The order of levels in a quartic-plus-sextic potential in two dimensions

(a) A particle in two dimensions has H = −∇² + V with V = r⁶/2 − r⁴ (ħ²/2m = 1). Let E(n, ℓ) be the level with n radial nodes and angular momentum ℓ ≥ 0. Place E(1, 2) among the nodeless levels E(0, ℓ).
(b) As in (a), with V = r⁶/2 − 2r⁴.

Bounds are rounded outwards (lower ones down, upper ones up). Percentages come from the rounded numbers as printed.

(a) Sector ℓ = 2. Writing ψ = r²e^(2iθ)f(r) makes f a radial function in 6 dimensions, with ∇²f = f″ + 5f′/r and weight r⁵. Let ξ = P exp(−∫W dr) have one node. States that vanish at ξ's node form a subspace of codimension one, on which Barta's argument works on each side, so E(1, 2) ≥ inf U with U = Hξ/ξ = V + div W − W² + (2WP′ − ∇²P)/P and div W = W′ + 5W/r. W is chosen to cancel the pole, and primes mean d/dr. Take P = r² − 8/5 and W = 7r³/20 + 263r/200. Then
  2WP′ − ∇²P = 7r⁴/5 + 263r²/50 − 12 = (7r²/5 + 15/2)(r² − 8/5)
  V + div W − W² = 151r⁶/400 − 3841r⁴/2000 + 42831r²/40000 + 789/100
  U = 151r⁶/400 − 3841r⁴/2000 + 98831r²/40000 + 1539/100
  U − 123/8 = (151/400)r²(r² − 3841/1510)² + 851r²/30200 + 3/200 ≥ 0
so E(1, 2) ≥ 123/8 > 15.37.

Take φ = r e^(−3r²/2) and the orthogonal χ = (r² − 4/3)φ. Matrix elements are taken as (g, Hh) = ∫(g′h′ + Vgh). Averaging over the normalized φ², ⟨rⁿ⁺²⟩/⟨rⁿ⟩ = (n + 8)/6, so ⟨1/r²⟩ = 1, ⟨r²⟩ = 4/3, ⟨r⁴⟩ = 20/9, ⟨r⁶⟩ = 40/9, ⟨r⁸⟩ = 280/27 and ⟨r¹⁰⟩ = 2240/81. Then
  (φ, Hφ) = ⟨r⁶/2 − r⁴ + 9r² − 6 + 1/r²⟩ = 20/9 − 20/9 + 12 − 6 + 1 = 7
  (φ, Hχ) = ⟨r⁸/2 − 5r⁶/3 + 31r⁴/3 − 24r² + 11 − 4/(3r²)⟩ = 140/27 − 200/27 + 620/27 − 32 + 11 − 4/3 = −43/27
  (χ, Hχ) = ⟨r¹⁰/2 − 7r⁸/3 + 113r⁶/9 − 394r⁴/9 + 57r² − 56/3 + 16/(9r²)⟩ = 1120/81 − 1960/81 + 4520/81 − 7880/81 + 76 − 56/3 + 16/9 = 196/27
  ‖χ‖² = ⟨r⁴ − 8r²/3 + 16/9⟩ = 20/9 − 32/9 + 16/9 = 4/9
The Ritz values solve (E − 7)(E − 49/3) = 1849/324, so E(0, 2) ≤ 35/3 − √((14/3)² + 1849/324) = 35/3 − √8905/18 < 6.43 and E(1, 2) ≤ 35/3 + √((14/3)² + 1849/324) = 35/3 + √8905/18 < 16.91.

Sector ℓ = 4, where ψ = r⁴f(r) times a harmonic and the weight is r⁹. Take f = φ = r^(5/2) e^(−7r²/4), so that f′/φ = 5/(2r) − 7r/2. Averaging over the normalized φ², ⟨rⁿ⁺²⟩/⟨rⁿ⟩ = (n + 15)/7, so ⟨1/r²⟩ = 7/13, ⟨r²⟩ = 15/7, ⟨r⁴⟩ = 255/49 and ⟨r⁶⟩ = 4845/343. Then
  kinetic = ⟨49r²/4 − 35/2 + 25/(4r²)⟩ = 105/4 − 35/2 + 175/52 = 315/26
  potential = ⟨r⁶/2 − r⁴⟩ = 4845/686 − 255/49 = 1275/686
and E(0, 4) ≤ 315/26 + 1275/686 = 62310/4459 < 13.98.

Sector ℓ = 6, where ψ = r⁶f(r) times a harmonic and the weight is r¹³. Here H ≥ inf U with U = V + div W − W² and div W = W′ + 13W/r. For W = 2r,
  div W = 28 and W² = 4r²
  U = r⁶/2 − r⁴ − 4r² + 28
  U − 19 = r⁶/2 − r⁴ − 4r² + 9 = (1/2)r²(r² − 2)² + (r² − 3)² ≥ 0
so E(0, 6) ≥ 19.

So E(0, 4) < E(1, 2) < E(0, 6), with 15.37 ≤ E(1, 2) ≤ 16.91, a width of 15% of its numerical height above E(0, 2). These bounds don't place E(0, 5). Numerically (uncertified), E(1, 2) ≈ 16.426, E(0, 2) ≈ 6.293, E(0, 4) ≈ 13.820, E(0, 5) ≈ 18.331 and E(0, 6) ≈ 23.281.

(b) Sector ℓ = 2. Writing ψ = r²e^(2iθ)f(r) makes f a radial function in 6 dimensions, with ∇²f = f″ + 5f′/r and weight r⁵. Take P = r² − 13/6 and W = 8r³/15 + 67/(135r). Then
  2WP′ − ∇²P = 32r⁴/15 − 1352/135 = (32r²/15 + 208/45)(r² − 13/6)
  V + div W − W² = 97r⁶/450 − 2r⁴ + 7568r²/2025 + 31691/(18225r²)
  U = 97r⁶/450 − 2r⁴ + 11888r²/2025 + 208/45 + 31691/(18225r²)
  r²(U − 41/4) = 97r⁸/450 − 2r⁶ + 11888r⁴/2025 − 1013r²/180 + 31691/18225 = (97/450)(r⁴ − 450r²/97 + 17/6)² + 3913r⁴/392850 + 7r²/180 + 1231/145800 ≥ 0
so E(1, 2) ≥ 41/4 = 10.25.

Take φ = r^(3/2) e^(−5r²/4) and the orthogonal χ = (r² − 9/5)φ. Averaging over the normalized φ², ⟨rⁿ⁺²⟩/⟨rⁿ⟩ = (n + 9)/5, so ⟨1/r²⟩ = 5/7, ⟨r²⟩ = 9/5, ⟨r⁴⟩ = 99/25, ⟨r⁶⟩ = 1287/125, ⟨r⁸⟩ = 3861/125 and ⟨r¹⁰⟩ = 65637/625. Then
  (φ, Hφ) = ⟨r⁶/2 − 2r⁴ + 25r²/4 − 15/2 + 9/(4r²)⟩ = 1287/250 − 198/25 + 45/4 − 15/2 + 45/28 = 2262/875
  (φ, Hχ) = ⟨r⁸/2 − 29r⁶/10 + 197r⁴/20 − 95r²/4 + 75/4 − 81/(20r²)⟩ = 3861/250 − 37323/1250 + 19503/500 − 171/4 + 75/4 − 81/28 = −10068/4375
  (χ, Hχ) = ⟨r¹⁰/2 − 19r⁸/5 + 1507r⁶/100 − 1162r⁴/25 + 155r²/2 − 216/5 + 729/(100r²)⟩ = 65637/1250 − 73359/625 + 1939509/12500 − 115038/625 + 279/2 − 216/5 + 729/140 = 169362/21875
  ‖χ‖² = ⟨r⁴ − 18r²/5 + 81/25⟩ = 99/25 − 162/25 + 81/25 = 18/25
The Ritz values solve (E − 2262/875)(E − 9409/875) = 5631368/765625, so E(0, 2) ≤ 11671/1750 − √((1021/250)² + 5631368/765625) < 1.77 and E(1, 2) ≤ 11671/1750 + √((1021/250)² + 5631368/765625) < 11.58.

Sector ℓ = 4, where ψ = r⁴f(r) times a harmonic and the weight is r⁹. Take f = φ = r³ e^(−3r²/2), so that f′/φ = 3/r − 3r. Averaging over the normalized φ², ⟨rⁿ⁺²⟩/⟨rⁿ⟩ = (n + 16)/6, so ⟨1/r²⟩ = 3/7, ⟨r²⟩ = 8/3, ⟨r⁴⟩ = 8 and ⟨r⁶⟩ = 80/3. Then
  kinetic = ⟨9r² − 18 + 9/r²⟩ = 24 − 18 + 27/7 = 69/7
  potential = ⟨r⁶/2 − 2r⁴⟩ = 40/3 − 16 = −8/3
and E(0, 4) ≤ 69/7 − 8/3 = 151/21 < 7.20.

Sector ℓ = 6, where ψ = r⁶f(r) times a harmonic and the weight is r¹³. Here H ≥ inf U with U = V + div W − W² and div W = W′ + 13W/r. For W = 17r³/30 + 5/(6r),
  div W = 136r²/15 + 10/r² and W² = 289r⁶/900 + 17r²/18 + 25/(36r²)
  U = 161r⁶/900 − 2r⁴ + 731r²/90 + 335/(36r²)
  r²(U − 356/25) = 161r⁸/900 − 2r⁶ + 731r⁴/90 − 356r²/25 + 335/36 = (161/900)(r⁴ − 900r²/161 + 7)² + (2/75)(r² − 9/2)² + 38r⁴/36225 ≥ 0
so E(0, 6) ≥ 356/25 = 14.24.

So E(0, 4) < E(1, 2) < E(0, 6), with 10.25 ≤ E(1, 2) ≤ 11.58, a width of 14% of its numerical height above E(0, 2). These bounds don't place E(0, 5). Numerically (uncertified), E(1, 2) ≈ 10.753, E(0, 2) ≈ 1.494, E(0, 4) ≈ 6.917, E(0, 5) ≈ 10.414 and E(0, 6) ≈ 14.368.